Anharmonic zero-point energy of FBeBr

In dimensionless normal coordinates q ∈ ℝ⁴, without rotational and Coriolis terms, model FBeBr by H = Σωᵢ(pᵢ² + qᵢ²)/2 + V₃ + V₄ + 0.6Σqᵢ⁶, with pᵢ = −i∂ᵢ. In cm⁻¹, ω₁ = 1362 (Be–F stretch), ω₂ = 415 (Be–Br stretch), ω₃ = 276 (bend) and ω₄ = 276 (bend), and

V₃ = −58q₁³ − 82q₁²q₂ + 18q₁q₂² + 95(q₁q₃² + q₁q₄²) − 12q₂³ + 45(q₂q₃² + q₂q₄²),
V₄ = 5.9q₁⁴ + 5q₁²q₂² − 29(q₁²q₃² + q₁²q₄²) − 8.6(q₁q₂q₃² + q₁q₂q₄²) + 0.48q₂⁴ − 4(q₂²q₃² + q₂²q₄²) + 6.4(q₃⁴ + q₄⁴) + 13q₃²q₄².

These are the leading terms, rounded, of a fit to B3LYP/def2-TZVPP gradients, and the sextic wall is added by hand. Bound the lowest eigenvalue E. All claims are about this model, not about experiment.

Bounds, including any figure marked "at least", are rounded outwards (lower ones down, upper ones up), and the threshold for t is rounded up. Widths and percentages come from the printed numbers.

The wall is needed. Without it, the potential along q = t(−1, 0, 1, 0) is 819t² − 37t³ − 16.7t⁴, negative beyond t = 5.99, so a wave packet moved out there has arbitrarily low energy.

The harmonic ground state has energy 1164.5, plus ¾(5.9 + 0.48 + 12.8) + ¼(5 − 58 − 8 + 13) = 2.385 from V₄ and 4.5 from the wall. So E ≤ 1171.385. At second order, V₃'s mean slopes lower this by 17²/2724 + 14²/830 = 0.342, and its three-quantum states by 4.681 (1.179 from q₁q₃²). The result, 1166.362, is no bound.

For polynomials Wᵢ(q), ‖(∂ᵢ + Wᵢ)ψ‖² ≥ 0 says that pᵢ² ≥ ∂ᵢWᵢ − Wᵢ². So E ≥ L if the potential plus Σωᵢ(∂ᵢWᵢ − Wᵢ²)/2 − L is a sum of squares. A semidefinite program finds W and Gram matrices of sizes 16, 8, 8 and 3, which are then made exact and checked. The slack is the distance from L to the best upper bound, 1165.94, relative to the 5.45 by which the harmonic state lies above that.

terms in Wᵢ | coefficients | L | slack | time
linear | 8 | 767.9 | 7300% | 200 ms
linear, and qᵢ², qᵢ³ | 14 | 996.5 | 3110% | 100 ms
any quadratic (without qᵢ³) | 22 | 1055.5 | 2030% | 100 ms
cubic in qᵢ and one other mode | 42 | 1161.7 | 78% | 100 ms
any cubic | 48 | 1163.9 | 37% | 200 ms

Ritz's method gives E ≤ 1170.61 with up to 2 quanta (15 states), 1166.01 with up to 4 quanta (70 states), 1165.95 with up to 6 quanta (210 states) and 1165.94 with up to 14 quanta (3060 states).

The last certificate's largest terms are

W₁ ≈ 0.998q₁ − 0.053q₁q₂ + 0.045q₃² + 0.045q₄² − 0.042q₁²
W₂ ≈ 1.007q₂ − 0.051 + 0.043q₃² + 0.043q₄² − 0.028q₂²
W₃ ≈ 1.001q₃ + 0.122q₁q₃ + 0.096q₂q₃ − 0.032q₁²q₃ + 0.022q₃³
W₄ ≈ 1.001q₄ + 0.122q₁q₄ + 0.096q₂q₄ − 0.032q₁²q₄ + 0.022q₄³

To first order, 95q₁q₃² calls for 2·95/1914 = 0.099 as the coefficient of q₁q₃ in W₃; the optimum has 0.12. The dual program is a relaxation: it minimizes the energy over moments of q that obey just these inequalities. The next table gives the fall in L when one Wᵢ alone is kept linear, and uncertified moments for linear W / cubic W / the best Ritz state.

mode | loss | ⟨q⟩ | ⟨q²⟩ | ⟨q⁴⟩
1 (1362) | 140 | −0.141 / −0.013 / −0.012 | 0.809 / 0.509 / 0.507 | 9.09 / 0.78 / 0.77
2 (415) | 6.8 | −0.135 / 0.034 / 0.033 | 0.736 / 0.504 / 0.501 | 4.69 / 0.76 / 0.75
3 (276) | 2.2 | 0 | 0.874 / 0.493 / 0.489 | 12.75 / 0.75 / 0.71
4 (276) | 2.2 | 0 | 0.874 / 0.493 / 0.489 | 12.75 / 0.75 / 0.71

Of the first row's slack, the second row (one-mode terms) removes 57%, and the fourth (those and pairs of modes) 98.9%. For this model of FBeBr, 1163.9 ≤ E ≤ 1165.94, a width of 0.17% of E. The harmonic value 1164.5 is not excluded, and the second-order one is too high by at least 0.42. With the wall raised from 0.6, the same methods give [1169.2, 1174.0] (width 4.8) at 1.8 and [1185, 1198] (width 13) at 6.

Gaps and ratios use the printed bounds unless stated. Intermediate decimals and uncertified values are each rounded from full precision, but the second-order result uses the printed terms. The final lower bound is the row 'any cubic', and needs its whole certificate, not just the terms printed.